Two-electron density-matrix bounds for singlet Se₂ at 3.1 Å, (12e, 8o)

The bond is stretched from 2.17 to 3.1 Å. H is the Coulomb Hamiltonian of 12 electrons in the 8 natural orbitals of a ¹B₁g CASSCF/cc-pVDZ solution, with 28 inner orbitals (7 ag, 1 b₁g, 3 b₂g, 3 b₃g, 1 au, 7 b₁u, 3 b₂u, 3 b₃u) kept full. This finite model is defined by its integrals in double precision, and its lower bounds say nothing about the continuum.

Orbitals (D2h labels; main atomic weights):
1 (ag): mainly s (σ); Se 4s 99%
2 (b₁u): mainly s (σ); Se 4s 98%
3 (ag): σ; Se 4p 100%
4 (b₂u), 5 (b₃u): π; Se 4p 100%
6 (b₂g), 7 (b₃g): π*; Se 4p 100%
8 (b₁u): σ*; Se 4p 99%

The determinant Φ with occupations |22222200⟩ lies at −4799.4325 hartree. E is H's lowest singlet eigenvalue, in millihartree (mEh) from there, and −E will be called the correlation energy. How closely does each positivity condition bound E, and what does it forbid?

Energy bounds are rounded outwards (lower ones down, upper ones up). The gaps and percentages that follow come from the printed numbers.

⟨H⟩ is linear in the one- and two-electron density matrices (the moments), so its minimum under conditions that every state obeys is a lower bound, here certified in interval arithmetic. The minimizing moments are called the optimum. With annihilators a, occupations n = a†a and their total N, ⟨B†B⟩ ≥ 0 for any linear combination B of monomials aa (D), a†a† (Q) or a†a (G). For aaa (T1) or a†aa (T2), the three-electron terms cancel in ⟨B†B + BB†⟩ ≥ 0. The moments are spin-invariant, and obey the sum rules ⟨X(N − 12)⟩ = ⟨XS_z⟩ = 0 for X = 1 or a†a. So the 12 electrons form 21 singlet and 45 triplet pairs, and the 4 holes 3 and 3. The 202 distinct moments fill blocks of these sizes.
operators | Ag | B₁g | B₂g | B₃g | Au | B₁u | B₂u | B₃u
D, Q, spin 0 | 10 | 2 | 4 | 4 | 2 | 6 | 4 | 4
D, Q, spin 1 | 2 | 2 | 4 | 4 | 2 | 6 | 4 | 4
G, spin 0 | 12 | 4 | 8 | 8 | 4 | 12 | 8 | 8
G, spin 1 | 12 | 4 | 8 | 8 | 4 | 12 | 8 | 8
T1, spin 1/2 | 26 | 16 | 21 | 21 | 16 | 26 | 21 | 21
T1, spin 3/2 | 6 | 8 | 7 | 7 | 8 | 6 | 7 | 7
T2, spin 1/2 | 80 | 48 | 64 | 64 | 48 | 80 | 64 | 64
T2, spin 3/2 | 32 | 24 | 28 | 28 | 24 | 32 | 28 | 28

Full CI (36 ¹B₁g functions) gives a state Ψ with the leading weights |22222110⟩ 0.536, |22211220⟩ 0.246, |22022112⟩ 0.067, |22011222⟩ 0.055, |22121211⟩ 0.046, |22112121⟩ 0.046 and occupations 1.999, 1.998, 1.662, 1.651, 1.651, 1.348, 1.348, 0.342. By symmetry Φ has no weight in it, so the correlation energy here includes a change of configuration. Another singlet has practically the same energy, so an optimum may resemble a mixture of states more than Ψ. Ψ proves E ≤ −172.00 and is numerically exact, so a lower bound's gap to that is its own slack.

In the ladder, Pauli caps each spin orbital at one electron. An eigenvalue is the least value of a condition's mean square over B with coefficients of norm 1, and the last column has those below −10⁻⁵ of the next two conditions, at each optimum.
conditions | E ≥ | gap | gap over −E | seconds | eigenvalues
D | −11762 | 11590 | 6738% | 0.02 | Q −4.9, G −30
D+Pauli | −7524 | 7352 | 4274% | 0.03 | Q −1.0, G −10
DQ | −525 | 353 | 205% | 0.04 | G −0.68, T1 −0.26
DG | −302.2 | 130.2 | 76% | 0.05 | Q −0.30, T1 −0.12
DQG | −180.08 | 8.08 | 4.7% | 0.1 | T1 −0.037, T2 −0.066
DQG+T1 | −179.14 | 7.14 | 4.2% | 0.2 | T2 −0.042
DQG+T2 | −174.05 | 2.05 | 1.2% | 0.6 | –
DQG+T1+T2 | −174.05 | 2.05 | 1.2% | 0.7 | –

D alone lets orbital 2 [mainly s (σ)] hold 5.87 electrons, and Pauli closes 37% of the D gap.

The D+Pauli optimum violates Q, for example on orbitals 1 [mainly s (σ)] and 3 [σ]. For B = a†₁↑a†₃↑, B†B = (1−n₁↑)(1−n₃↑) = 1 − n₁↑ − n₃↑ + n₁↑n₃↑ has the rounded mean 0.000 in Ψ, but −1.000 in that optimum. In all, Q closes 95% of the D+Pauli gap. Imposing this inequality alone gives E ≥ −7499, or 0.4% of the gain from Q. All of Q on these 2 orbitals gives E ≥ −7474, or 0.7% of that gain.

The DQ optimum violates G, for example on orbitals 7 [π*] and 8 [σ*]. Take B₁ = a†₈↓a₇↓ and B₂ = a†₇↑a₈↑.
rounded mean of | Ψ | DQ
B₁†B₁ = n₇↓(1−n₈↓) = n₇↓ − n₇↓n₈↓ | 0.560 | 0.307
B₂†B₂ = (1−n₇↑)n₈↑ = n₈↑ − n₇↑n₈↑ | 0.057 | 0.022
B₁†B₂ = a†₇↓a₈↓a†₇↑a₈↑ = a†₇↑a†₇↓a₈↓a₈↑ | −0.002 | −0.372
In the last column the cross term's size exceeds the Cauchy–Schwarz limit √(0.307×0.022) = 0.082. For B = B₁ + B₂, ⟨B†B⟩ = 0.307 + 0.022 − 2×0.372 = −0.415, against 0.613 in Ψ. In all, G closes 98% of the DQ gap. Imposing this 2×2 block alone gains next to nothing. All of G on these 2 orbitals gains next to nothing.

The DG optimum violates Q, for example on orbitals 4 [π] and 7 [π*]. Take B₁ = a†₇↑a†₇↓ and B₂ = a†₄↑a†₄↓.
rounded mean of | Ψ | DG
B₁†B₁ = (1−n₇↑)(1−n₇↓) = 1 − n₇↑ − n₇↓ + n₇↑n₇↓ | 0.000 | 0.268
B₂†B₂ = (1−n₄↑)(1−n₄↓) = 1 − n₄↑ − n₄↓ + n₄↑n₄↓ | 0.000 | 0.180
B₁†B₂ = a₇↓a₇↑a†₄↑a†₄↓ = a†₄↑a†₄↓a₇↓a₇↑ | 0.000 | −0.355
In the last column the cross term's size exceeds the Cauchy–Schwarz limit √(0.268×0.180) = 0.220. For B = B₁ + B₂, ⟨B†B⟩ = 0.268 + 0.180 − 2×0.355 = −0.262, against 0.000 in Ψ. In all, Q closes 94% of the DG gap. Imposing this 2×2 block alone gives E ≥ −301.0, or 1.0% of the gain from Q. All of Q on these 2 orbitals gives E ≥ −289.4, or 10% of that gain.

The DQG optimum violates T1, for example on orbitals 3 [σ], 5 [π] and 8 [σ*]. Take B₁ = a₈↑a₅↓a₃↑ and B₂ = a₈↓a₅↑a₃↑ (braces are anticommutators).
rounded mean of | Ψ | DQG
{B₁†, B₁} = n₃↑n₅↓n₈↑ + (1−n₃↑)(1−n₅↓)(1−n₈↑) = 1 − n₃↑ − n₅↓ − n₈↑ + n₃↑n₅↓ + n₃↑n₈↑ + n₅↓n₈↑ | 0.044 | 0.008
{B₂†, B₂} = n₃↑n₅↑n₈↓ + (1−n₃↑)(1−n₅↑)(1−n₈↓) | 0.012 | −0.004
{B₁†, B₂} = [n₃↑ + (1−n₃↑)]a†₅↓a†₈↑a₈↓a₅↑ = a†₅↓a†₈↑a₈↓a₅↑ | −0.008 | 0.026
The last column's −0.004 for B₂ is already impossible, and the cross term makes it worse. For B = B₁ − B₂, ⟨B†B + BB†⟩ = 0.008 − 0.004 − 2×0.026 = −0.048, against 0.072 in Ψ. In all, T1 closes 12% of the DQG gap. Imposing this 2×2 block alone gives E ≥ −180.00, or 8.5% of the gain from T1. All of T1 on these 3 orbitals gives E ≥ −179.99, or 9.6% of that gain.

The DQG optimum violates T2, for example on orbitals 3 [σ], 5 [π] and 8 [σ*]. Take B₁ = a†₅↑a₈↑a₃↑ and B₂ = a†₅↓a₈↓a₃↑.
rounded mean of | Ψ | DQG
{B₁†, B₁} = n₃↑(1−n₅↑)n₈↑ + (1−n₃↑)n₅↑(1−n₈↑) = n₅↑ − n₃↑n₅↑ + n₃↑n₈↑ − n₅↑n₈↑ | 0.044 | 0.010
{B₂†, B₂} = n₃↑(1−n₅↓)n₈↓ + (1−n₃↑)n₅↓(1−n₈↓) | 0.011 | −0.002
{B₁†, B₂} = −[n₃↑ + (1−n₃↑)]a†₅↓a†₈↑a₈↓a₅↑ = −a†₅↓a†₈↑a₈↓a₅↑ | 0.008 | −0.026
The last column's −0.002 for B₂ is already impossible, and the cross term makes it worse. For B = B₁ + B₂, ⟨B†B + BB†⟩ = 0.010 − 0.002 − 2×0.026 = −0.044, against 0.071 in Ψ. In all, T2 closes 75% of the DQG gap. Imposing this 2×2 block alone gives E ≥ −179.95, or 2.2% of the gain from T2. All of T2 on these 3 orbitals gives E ≥ −179.94, or 2.3% of that gain.

The DQG+T1 optimum violates T2, for example on orbitals 6, 7 [π*] and 8 [σ*]. Take B₁ = a†₇↓a₇↑a₆↑ and B₂ = a†₈↓a₈↑a₆↑.
rounded mean of | Ψ | DQG+T1
{B₁†, B₁} = n₆↑n₇↑(1−n₇↓) + (1−n₆↑)(1−n₇↑)n₇↓ = n₇↓ + n₆↑n₇↑ − n₆↑n₇↓ − n₇↑n₇↓ | 0.023 | 0.072
{B₂†, B₂} = n₆↑n₈↑(1−n₈↓) + (1−n₆↑)(1−n₈↑)n₈↓ | 0.025 | −0.001
{B₁†, B₂} = [n₆↑ + (1−n₆↑)]a†₇↑a†₈↓a₈↑a₇↓ = a†₇↑a†₈↓a₈↑a₇↓ | −0.021 | −0.033
The last column's −0.001 for B₂ is already impossible, and the cross term makes it worse. For B = B₁ + 2B₂, ⟨B†B + BB†⟩ = 0.072 − 4×0.001 − 4×0.033 = −0.064, against 0.039 in Ψ. In all, T2 closes 71% of the DQG+T1 gap. Imposing this 2×2 block alone gives E ≥ −178.78, or 7.1% of the gain from T2. All of T2 on these 3 orbitals gives E ≥ −178.64, or 9.8% of that gain.

The optima's moments, here and above, are uncertified. In this selection, n with no arrow counts both spins, and S is an orbital's spin.
rounded mean of | Ψ | DQG+T1+T2 | DQG+T1 | DQG | DQ
n₁ | 1.999 | 1.999 | 1.999 | 1.999 | 1.998
n₂ | 1.998 | 1.998 | 1.998 | 1.999 | 1.994
n₃ | 1.662 | 1.664 | 1.705 | 1.697 | 1.225
n₄, n₅ | 1.651 | 1.687 | 1.681 | 1.679 | 1.571
n₆, n₇ | 1.348 | 1.302 | 1.281 | 1.299 | 1.404
n₈ | 0.342 | 0.361 | 0.374 | 0.350 | 0.835
a†₈↑a†₈↓a₃↓a₃↑ | −0.307 | −0.294 | −0.305 | −0.317 | −0.509
a†₈↑a†₈↓a₂↓a₂↑ | −0.024 | −0.022 | −0.025 | −0.022 | −0.004
a†₈↑a†₈↓a₄↓a₄↑ | −0.013 | −0.010 | −0.031 | −0.017 | 0.298
S₆·S₇ | −0.454 | −0.223 | −0.204 | −0.183 | −0.086
S₄·S₅ | −0.227 | −0.085 | −0.078 | −0.072 | −0.050

So −174.05 ≤ E ≤ −172.00.